Density-matrix bounds for AsH₃⁺ along its umbrella motion at As, (7e, 7o)

The model geometry is C3v, with these bond lengths in Å: each As–H 1.50. Angle: H1–As–H2 113°. The three bonds of As make equal angles θ with a plane through it, and are tilted rigidly, at fixed azimuths, to θ = 0°, 10°, 15°, 20°, 25°, 30° and 40°. At each point H is the Coulomb Hamiltonian of 7 electrons in the 7 natural orbitals of a ²A′ CASSCF/cc-pVDZ solution, with 14 inner orbitals (10 a′, 4 a″) kept full. This finite model is defined by its integrals in double precision, and its lower bounds say nothing about the continuum.

Orbitals at 15° (Cs labels; main atomic weights):
1 (a′): σ(As–H); As 4s 63%, H 1s 33%
2 (a′): σ(As–H1); As 4p 48%, H1 1s 33%
3 (a″): σ(As–H2, As–H3); H2/H3 1s 49%, As 4p 48%
4 (a′): on As; As 4p 86%, As 4s 9%
5 (a′): σ*(As–H); H 1s 56%, As 4s 27%
6 (a′): σ*(As–H1); As 4p 49%, H1 1s 32%
7 (a″): σ*(As–H2, As–H3); As 4p 49%, H2/H3 1s 48%

E(θ) is H's lowest doublet eigenvalue, in millihartree (mEh) from −2235.582 hartree. The correlation energy will mean its depth below Φ, the high-spin determinant of these orbitals with most weight in that state. How do the lower bounds hold up along this path, and what do they prove about its shape?

Energy bounds are rounded outwards (lower ones down, upper ones up). The gaps and percentages that follow come from the printed numbers.

⟨H⟩ is linear in the one- and two-electron density matrices (the moments), so its minimum under conditions that every state obeys is a lower bound, here certified in interval arithmetic. The minimizing moments are called the optimum. With annihilators a, occupations n = a†a and their total N, ⟨B†B⟩ ≥ 0 for any linear combination B of monomials aa (D), a†a† (Q) or a†a (G). For aaa (T1) or a†aa (T2), the three-electron terms cancel in ⟨B†B + BB†⟩ ≥ 0. With S_z = S = 1/2, the sum rules are ⟨X(N↑ − 4)⟩ = ⟨X(N↓ − 3)⟩ = ⟨XS₊⟩ = 0 for X = 1 or a†a.

Full CI gives the trial state Ψ (²A′), which is numerically exact, so the gaps below are the lower bounds' own slack.
θ | natural occupations | weight of Φ | correlation energy | E ≤
0° | 1.98 1.97 1.97 1.00 0.05 0.02 0.02 | 0.95 | 55.6 | −45.157
10° | 1.98 1.97 1.97 1.00 0.04 0.02 0.02 | 0.96 | 52.8 | −49.378
15° | 1.98 1.97 1.97 1.00 0.03 0.02 0.02 | 0.96 | 51.5 | −51.338
20° | 1.99 1.97 1.97 1.00 0.03 0.02 0.02 | 0.96 | 51.0 | −50.325
25° | 1.99 1.97 1.97 1.00 0.03 0.03 0.03 | 0.96 | 51.6 | −44.964
30° | 1.98 1.97 1.97 1.00 0.03 0.03 0.02 | 0.96 | 53.3 | −34.365
40° | 1.98 1.96 1.96 1.01 0.04 0.04 0.02 | 0.95 | 60.3 | 5.176

Lower bounds, with each gap as a share of the correlation energy:
θ | DQ | DQG | DQG+T1 | DQG+T1+T2
0° | −100.9 (100%) | −55.60 (19%) | −46.711 (2.8%) | −45.246 (0.16%)
10° | −104.9 (105%) | −60.20 (20%) | −51.104 (3.3%) | −49.468 (0.17%)
15° | −106.2 (107%) | −62.11 (21%) | −53.098 (3.4%) | −51.425 (0.17%)
20° | −104.2 (106%) | −60.86 (21%) | −52.042 (3.4%) | −50.406 (0.16%)
25° | −97.4 (102%) | −55.04 (20%) | −46.614 (3.2%) | −45.040 (0.15%)
30° | −87.1 (99%) | −43.72 (18%) | −35.960 (3.0%) | −34.438 (0.14%)
40° | −75.2 (133%) | −3.18 (14%) | 3.446 (2.9%) | 5.073 (0.17%)
mean seconds | 0.4 | 0.7 | 1.3 | 9.1

Next is the DQG optimum, uncertified. An eigenvalue is the least value of a condition's mean square over B with coefficients of norm 1 (– if above −10⁻⁵).
θ | DQG gap | largest difference from Ψ's occupations | T1 eigenvalue | T2 eigenvalue | gap closed by T1
0° | 10.443 | 0.0081 | −0.011 | −0.016 | 85%
10° | 10.822 | 0.0090 | −0.010 | −0.014 | 84%
15° | 10.772 | 0.0091 | −0.0095 | −0.015 | 84%
20° | 10.535 | 0.0086 | −0.0095 | −0.015 | 84%
25° | 10.076 | 0.0077 | −0.0099 | −0.016 | 84%
30° | 9.355 | 0.0064 | −0.0097 | −0.015 | 83%
40° | 8.356 | 0.0093 | −0.0086 | −0.014 | 79%

At 10°, where the DQG gap is largest in mEh, Ψ has the leading weights |2221000⟩ 0.956, |2201200⟩ 0.0039, |2021200⟩ 0.0039 (digits are occupations of that point's natural orbitals, in order). The DQG optimum violates T1, for example on orbitals 1 [σ(As–H)], 2 [σ(As–H1)], 3 [σ(As–H2, As–H3)] and 5 [σ*(As–H)]. Take B₁ = a₂↓a₂↑a₁↓, B₂ = a₃↓a₃↑a₁↓ and B₃ = a₅↓a₅↑a₁↓ (braces are anticommutators).
rounded mean of | Ψ | DQG
{B₁†, B₁} = n₁↓n₂↑n₂↓ + (1−n₁↓)(1−n₂↑)(1−n₂↓) = 1 − n₁↓ − n₂↑ − n₂↓ + n₁↓n₂↑ + n₁↓n₂↓ + n₂↑n₂↓ | 0.9701 | 0.9781
{B₂†, B₂} = n₁↓n₃↑n₃↓ + (1−n₁↓)(1−n₃↑)(1−n₃↓) | 0.9701 | 0.9781
{B₃†, B₃} = n₁↓n₅↑n₅↓ + (1−n₁↓)(1−n₅↑)(1−n₅↓) | 0.0095 | 0.0074
{B₁†, B₂} = [n₁↓ + (1−n₁↓)]a†₂↑a†₂↓a₃↓a₃↑ = a†₂↑a†₂↓a₃↓a₃↑ | 0.0045 | 0.0050
{B₁†, B₃} = [n₁↓ + (1−n₁↓)]a†₂↑a†₂↓a₅↓a₅↑ = a†₂↑a†₂↓a₅↓a₅↑ | −0.0617 | −0.0716
{B₂†, B₃} = [n₁↓ + (1−n₁↓)]a†₃↑a†₃↓a₅↓a₅↑ = a†₃↑a†₃↓a₅↓a₅↑ | −0.0617 | −0.0716
For B = B₁ + B₂ + 11B₃, the last column gives ⟨B†B + BB†⟩ = 0.9781 + 0.9781 + 121×0.0074 + 2×0.0050 − 22×0.0716 − 22×0.0716 = −0.2888, against 0.3839 in Ψ. Alone, this 3×3 block gives E ≥ −60.13, closing 0.6% of the gap.

That optimum also violates T2, for example on orbitals 1 [σ(As–H)], 4 [As 4p] and 5 [σ*(As–H)]. Take B₁ = a†₄↑a₄↓a₁↓ and B₂ = a†₁↑a₅↓a₁↓.
rounded mean of | Ψ | DQG
{B₁†, B₁} = n₁↓(1−n₄↑)n₄↓ + (1−n₁↓)n₄↑(1−n₄↓) = n₄↑ − n₁↓n₄↑ + n₁↓n₄↓ − n₄↑n₄↓ | 0.0082 | 0.0070
{B₂†, B₂} = (1−n₁↑)n₁↓n₅↓ + n₁↑(1−n₁↓)(1−n₅↓) | 0.0058 | 0.0004
{B₁†, B₂} = −[n₁↓ + (1−n₁↓)]a†₁↑a†₄↓a₅↓a₄↑ = −a†₁↑a†₄↓a₅↓a₄↑ | −0.0029 | −0.0033
In the last column the cross term's size exceeds the Cauchy–Schwarz limit √(0.0070×0.0004) = 0.0017. For B = B₁ + 2B₂, ⟨B†B + BB†⟩ = 0.0070 + 4×0.0004 − 4×0.0033 = −0.0046, against 0.0198 in Ψ. Alone, this 2×2 block gains next to nothing.

At 15°, Ψ has the leading weights |2221000⟩ 0.958, |2021020⟩ 0.0039, |2201002⟩ 0.0039. The DQG optimum violates T1, for example on orbitals 1 [σ(As–H)], 4 [on As] and 6 [σ*(As–H1)]. Take B₁ = a₆↓a₄↓a₄↑ and B₂ = a₆↓a₄↓a₁↑.
rounded mean of | Ψ | DQG
{B₁†, B₁} = n₄↑n₄↓n₆↓ + (1−n₄↑)(1−n₄↓)(1−n₆↓) = 1 − n₄↑ − n₄↓ − n₆↓ + n₄↑n₄↓ + n₄↑n₆↓ + n₄↓n₆↓ | 0.0027 | 0.0026
{B₂†, B₂} = n₁↑n₄↓n₆↓ + (1−n₁↑)(1−n₄↓)(1−n₆↓) | 0.0045 | 0.0024
{B₁†, B₂} = [n₄↓n₆↓ − (1−n₄↓)(1−n₆↓)]a†₄↑a₁↑ = −(1 − n₄↓ − n₆↓)a†₄↑a₁↑ | 0.0027 | 0.0037
In the last column the cross term's size exceeds the Cauchy–Schwarz limit √(0.0026×0.0024) = 0.0025. For B = B₁ − B₂, ⟨B†B + BB†⟩ = 0.0026 + 0.0024 − 2×0.0037 = −0.0024, against 0.0018 in Ψ. Alone, this 2×2 block gains next to nothing.

That optimum also violates T2, for example on orbitals 1 [σ(As–H)], 4 [on As] and 5 [σ*(As–H)]. Take B₁ = a†₄↑a₄↓a₁↓ and B₂ = a†₁↑a₅↓a₁↓.
rounded mean of | Ψ | DQG
{B₁†, B₁} = n₁↓(1−n₄↑)n₄↓ + (1−n₁↓)n₄↑(1−n₄↓) = n₄↑ − n₁↓n₄↑ + n₁↓n₄↓ − n₄↑n₄↓ | 0.0069 | 0.0047
{B₂†, B₂} = (1−n₁↑)n₁↓n₅↓ + n₁↑(1−n₁↓)(1−n₅↓) | 0.0050 | 0.0009
{B₁†, B₂} = −[n₁↓ + (1−n₁↓)]a†₁↑a†₄↓a₅↓a₄↑ = −a†₁↑a†₄↓a₅↓a₄↑ | 0.0020 | 0.0030
In the last column the cross term's size exceeds the Cauchy–Schwarz limit √(0.0047×0.0009) = 0.0021. For B = B₁ − 2B₂, ⟨B†B + BB†⟩ = 0.0047 + 4×0.0009 − 4×0.0030 = −0.0037, against 0.0189 in Ψ. Alone, this 2×2 block gains next to nothing.

At 40°, Ψ has the leading weights |2221000⟩ 0.946, |2021200⟩ 0.0077, |2201020⟩ 0.0077. The DQG optimum violates T1, for example on orbitals 1 [σ(As–H)], 4 [on As] and 5 [σ*(As–H1)]. Take B₁ = a₅↓a₄↓a₁↑ and B₂ = a₅↓a₄↓a₄↑.
rounded mean of | Ψ | DQG
{B₁†, B₁} = n₁↑n₄↓n₅↓ + (1−n₁↑)(1−n₄↓)(1−n₅↓) = 1 − n₁↑ − n₄↓ − n₅↓ + n₁↑n₄↓ + n₁↑n₅↓ + n₄↓n₅↓ | 0.0046 | 0.0040
{B₂†, B₂} = n₄↑n₄↓n₅↓ + (1−n₄↑)(1−n₄↓)(1−n₅↓) | 0.0027 | −0.0007
{B₁†, B₂} = [n₄↓n₅↓ − (1−n₄↓)(1−n₅↓)]a†₁↑a₄↑ = −(1 − n₄↓ − n₅↓)a†₁↑a₄↑ | −0.0024 | −0.0046
The last column's −0.0007 for B₂ is already impossible, and the cross term makes it worse. For B = B₁ + B₂, ⟨B†B + BB†⟩ = 0.0040 − 0.0007 − 2×0.0046 = −0.0059, against 0.0025 in Ψ. Alone, this 2×2 block, the better of two tried, gives E ≥ −3.12, closing 0.7% of the gap.

One point's lower bound and another's upper bound enclose E(0°) − E(15°), which the trial energies put at 6.181.
conditions | at least | at most | width over that
DQG | −55.60 − (−51.338) = −4.262 | −45.157 − (−62.11) = 16.953 | 343%
DQG+T1 | −46.711 − (−51.338) = 4.627 | −45.157 − (−53.098) = 7.941 | 54%
DQG+T1+T2 | −45.246 − (−51.338) = 6.092 | −45.157 − (−51.425) = 6.268 | 2.8%
DQG+T1+T2 proves that 15° is the lowest of these points in this orbital space, whereas DQG+T1 cannot rule out 20°.